A two-electron quantum dot, between two solvable couplings

Two electrons in ℝ² have H = ½(p₁² + p₂² + r₁² + r₂²) + V in oscillator units, with V = 15/r at distance r. In effective atomic units that is ω = 1/225. E is the lowest level with relative angular momentum 4 (a singlet) and an unexcited centre of mass.

Bounds are rounded outwards (lower ones down, upper ones up), and λ's fraction of the way between the solvable couplings is rounded down. Relative errors come from the printed numbers.

Write the state as f(r) times the free r⁴ exp(−r²/4). On f, H = 6 + K + V, and means ⟨…⟩ have the weight r⁹ exp(−r²/2). Here Krᵏ = k rᵏ − k(k + 8) rᵏ⁻². With V = λ/r and ε = E − 6, f = Σcₖrᵏ needs k(k + 8)cₖ = λcₖ₋₁ + (k − 2 − ε)cₖ₋₂, with c₀ = 1.

To end at degree 4 the series needs ε = 4, and then c₁ = (1/9)λ, c₂ = −1/5 + (1/180)λ², c₃ = −(8/495)λ + (1/5940)λ³, c₄ = 1/120 − (1/1760)λ² + (1/285120)λ⁴ and c₅ = (97/257400)λ − (7/617760)λ³ + (1/18532800)λ⁵. The largest zero of c₅, λ² = 105 + √4041, λ ≈ 12.9834, gives the nodeless ground state f ≈ 1 + 1.443r + 0.7365r² + 0.1586r³ + 0.01222r⁴.

To end at degree 5 the series needs ε = 5, and then c₁ = (1/9)λ, c₂ = −1/4 + (1/180)λ², c₃ = −(25/1188)λ + (1/5940)λ³, c₄ = 1/64 − (7/8910)λ² + (1/285120)λ⁴, c₅ = (1097/1235520)λ − (1/57915)λ³ + (1/18532800)λ⁵ and c₆ = −1/5376 + (6203/311351040)λ² − (1/4043520)λ⁴ + (1/1556755200)λ⁶. The largest zero of c₆, λ ≈ 16.6340, gives likewise f ≈ 1 + 1.848r + 1.287r² + 0.4248r³ + 0.06676r⁴ + 0.004013r⁵.

ε(λ) is concave, being a minimum of linear functions, and λ = 15 lies at least 0.55240 of the way from 12.9834 to 16.6340, so ε ≥ 4 + 0.55240 ≥ 4.5524. The two exact states, used as trial states, give the tangents 4 + 2.0166 × 0.28003 ≤ 4.5648 and 5 − 1.634 × 0.26813 ≤ 4.5619, whose slopes are their means of 1/r. The chord can be rescaled. Give the first problem 0.45 of the relative kinetic energy and 0.44 of the trap, and the second the rest. They use 12.9834(0.45³ × 0.44)^¼ + 16.6340(0.55³ × 0.56)^¼ ≈ 14.9998 of λ, so ε ≥ 9√(0.45 × 0.44) + 10√(0.55 × 0.56) − 5 ≥ 4.5545.

At λ = 15 itself, take ε = 4.547, the best from a scan, and stop at degree 5, working with exact coefficients and rounding only for display:
f ≈ 1 + (5/3)r + 1.02265r² + 0.28570r³ + 0.035017r⁴ + 0.0012811r⁵
(K + V − 4.547)f ≈ 6.288×10⁻⁵r⁴ + 0.0005804r⁵.
Both are positive, so Barta gives ε ≥ 4.547.
With 4.653 and degree 4:
f ≈ 1 + (5/3)r + 1.01735r² + 0.27794r³ + 0.030625r⁴
(K + V − 4.653)f ≈ −4.731×10⁻⁵r³ − 0.02000r⁴.
Their signs differ everywhere, so the mean energy is lower and ε ≤ 4.653.

⟨Krᵏ⟩ = 0 and ⟨r⟩ = μ = (315/128)√(π/2) ≈ 3.084328 give ⟨r²⟩ = 10, ⟨r³⟩ = 11μ, ⟨r⁴⟩ = 120, ⟨r⁵⟩ = 143μ, ⟨r⁶⟩ = 1680, ⟨r⁷⟩ = 2145μ and ⟨r⁸⟩ = 26880, and so on. So Barta's unrounded f has ⟨f²⟩ ≈ 1230.9, mean 4.547 + 0.01077123 and variance 2.313×10⁻⁵. The series ends at degree 6 with one change of sign at λ ≈ 13.47, where the second level is therefore at least 6, and it rises with λ, so Temple subtracts 2.313×10⁻⁵/(6 − 4.55777123).

Against the estimate ε ≈ 4.55775877 from 14 powers:
method | ε | relative error
chord | ≥ 4.5524 | 0.12%
rescaled chord | ≥ 4.5545 | 0.071%
series of degree 5 | ≥ 4.547 | 0.24%
Temple | ≥ 4.5577551 | 8.1×10⁻⁵%
better tangent | ≤ 4.5619 | 0.091%
series of degree 4 | ≤ 4.653 | 2.1%
mean of Barta's f | ≤ 4.557772 | 0.00029%
Hence 10.5577551 ≤ E ≤ 10.557772.